Temple and Schur bounds for Fe₄ as an open chain of 4

All 4 sites are Fe³⁺ (s = 5/2). H = Σ J Sᵢ·Sⱼ over 3 bonds (model values, cm⁻¹):
J = 45 on 1–2
J = 40 on 2–3
J = 20 on 3–4
Bound E(S), the lowest energy of total spin S, and find the ground state's spin.

Bounds are rounded outwards (lower ones down, upper ones up), and the squared elements w and the terms of Schur's sum are rounded up. Errors and differences come from the printed numbers.

With S(…) summing spins, H is H₀ = 40 S(1,3)·S₂ plus V = 5 S₁·S₂ + 20 S₃·S₄. If S(1,3) and S(1,2,3) have spins a and b, H₀ has Kambe's levels ε = −20 a(a+1) + 20 b(b+1) − 175. Piece by piece,
  5 S₁·S₂ ≥ −5×(5/2)×(5/2 + 1) = −43.75
  20 S₃·S₄ ≥ −20×(5/2)×(5/2 + 1) = −175
So V ≥ −43.75 − 175 = −218.75.

By Weyl, a sector's nth level is at least its nth ε − 218.75; ρ is this bound for n = 2. Its first Kambe state has ⟨H⟩ = η ≥ E, where each bond of V adds J × projection factors × the dot product of the groups it joins. V's squared elements w to other states follow from 6j symbols, and only nonzero ones are listed. Temple gives E ≥ η − Σw/(ρ − η) if η < ρ. The Schur complement gives E ≥ L if L < ρ and Σ w/(ε − 218.75 − L) ≤ η − L.

S = 0, 6 multiplets: (a, b) = (5, 5/2) at ε = −600, (4, 5/2) at −400, (3, 5/2) at −240, (2, 5/2) at −120, …
  η = −600 + 5×(1/2)×(−15) + 20×(6/7)×(−35/4) = −787.5, and ρ = −618.75.
  To (4, 5/2) at −400: w = (5 + 20)²×275/144 < 1193.6
  Temple: E ≥ −787.5 − 1193.6/168.75 ≥ −794.58.
  Schur: L = −794.3 works, as 1193.6/175.55 ≤ 6.7993 ≤ 6.8.

S = 1, 15 multiplets: (a, b) = (5, 5/2) at ε = −600, (4, 3/2) at −500, (5, 7/2) at −460, (4, 5/2) at −400, …
  η = −600 + 5×(1/2)×(−15) + 20×(6/7)×(−31/4) = −10785/14, between −770.3572 and −770.3571, and ρ = −718.75.
  To (4, 3/2) at −500: w = 20²×77/54 < 570.38
  To (5, 7/2) at −460: w = 20²×75/98 < 306.13
  To (4, 5/2) at −400: w = (35×5 + 31×20)²×11/7056 < 985.3
  To (4, 7/2) at −260: w = 20²×25/2646 < 3.7793
  Temple: E ≥ −770.3572 − 1865.5893/51.6071 ≥ −806.51.
  Schur: L = −787.35 works, as 570.38/68.6 + 306.13/108.6 + 985.3/168.6 + 3.7793/308.6 ≤ 8.3146 + 2.8189 + 5.8441 + 0.0123 = 16.9899 ≤ 16.9928.

S = 2, 21 multiplets: (a, b) = (5, 5/2) at ε = −600, (4, 3/2) at −500, (5, 7/2) at −460, (3, 1/2) at −400, …
  η = −600 + 5×(1/2)×(−15) + 20×(6/7)×(−23/4) = −10305/14, between −736.0715 and −736.0714, and ρ = −718.75.
  To (4, 3/2) at −500: w = 20²×11/3 < 1466.7
  To (5, 7/2) at −460: w = 20²×405/196 < 826.54
  To (4, 5/2) at −400: w = (35×5 + 23×20)²×11/7056 < 628.62
  To (4, 7/2) at −260: w = 20²×5/196 < 10.205
  Temple: E ≥ −736.0715 − 2932.065/17.3214 ≥ −905.35, worse than Weyl's −818.75.
  Schur: L = −774.87 works, as 1466.7/56.12 + 826.54/96.12 + 628.62/156.12 + 10.205/296.12 ≤ 26.1351 + 8.5991 + 4.0266 + 0.0345 = 38.7953 ≤ 38.7985.

S = 3, 24 multiplets: (a, b) = (5, 5/2) at ε = −600, (4, 3/2) at −500, (5, 7/2) at −460, (3, 1/2) at −400, …
  η = −600 + 5×(1/2)×(−15) + 20×(6/7)×(−11/4) = −9585/14, between −684.643 and −684.642, and ρ = −718.75.
  To (4, 3/2) at −500: w = 20²×11/2 = 2200
  To (5, 7/2) at −460: w = 20²×675/196 < 1378
  To (4, 5/2) at −400: w = (35×5 + 11×20)²×11/7056 < 243.3
  To (4, 7/2) at −260: w = 20²×25/588 < 17.01
  Temple fails, as η ≥ ρ.
  Schur: L = −758.72 works, as 2200/39.97 + 1378/79.97 + 243.3/139.97 + 17.01/279.97 ≤ 55.042 + 17.232 + 1.739 + 0.061 = 74.074 ≤ 74.077.

Diagonalization certifies −792.1158 ≤ E(0) ≤ −792.1157. Errors from that upper end, relative to η − E ≈ −787.5 + 792.1157 = 4.6157, with Schur and Ritz keeping the lowest Kambe states exactly:
  Weyl: ≥ −818.75 (577%)
  Temple: ≥ −794.58 (53%)
  1 state: ≥ −794.3 (47%), ≤ −787.5 (100%)
  2 states: ≥ −792.176 (1.3%), ≤ −791.97 (3.2%)
  3 states: ≥ −792.1172 (0.032%), ≤ −792.1120 (0.080%)
Second-order perturbation theory, −787.5 − 1193.6/200 ≈ −793.47, is too low by 29% of η − E.

For other spins Weyl gives E(4) ≥ −818.75 from (5, 5/2), E(5) ≥ −818.75 from (5, 5/2), E(6) ≥ −678.75 from (5, 7/2), and no less for the rest. Schur improves that to E(4) ≥ −739.93 and E(5) ≥ −687.65. So S = 0 is lowest, by between −787.35 + 792.1157 = 4.7657 and −770.3571 + 792.1158 = 21.7587 cm⁻¹.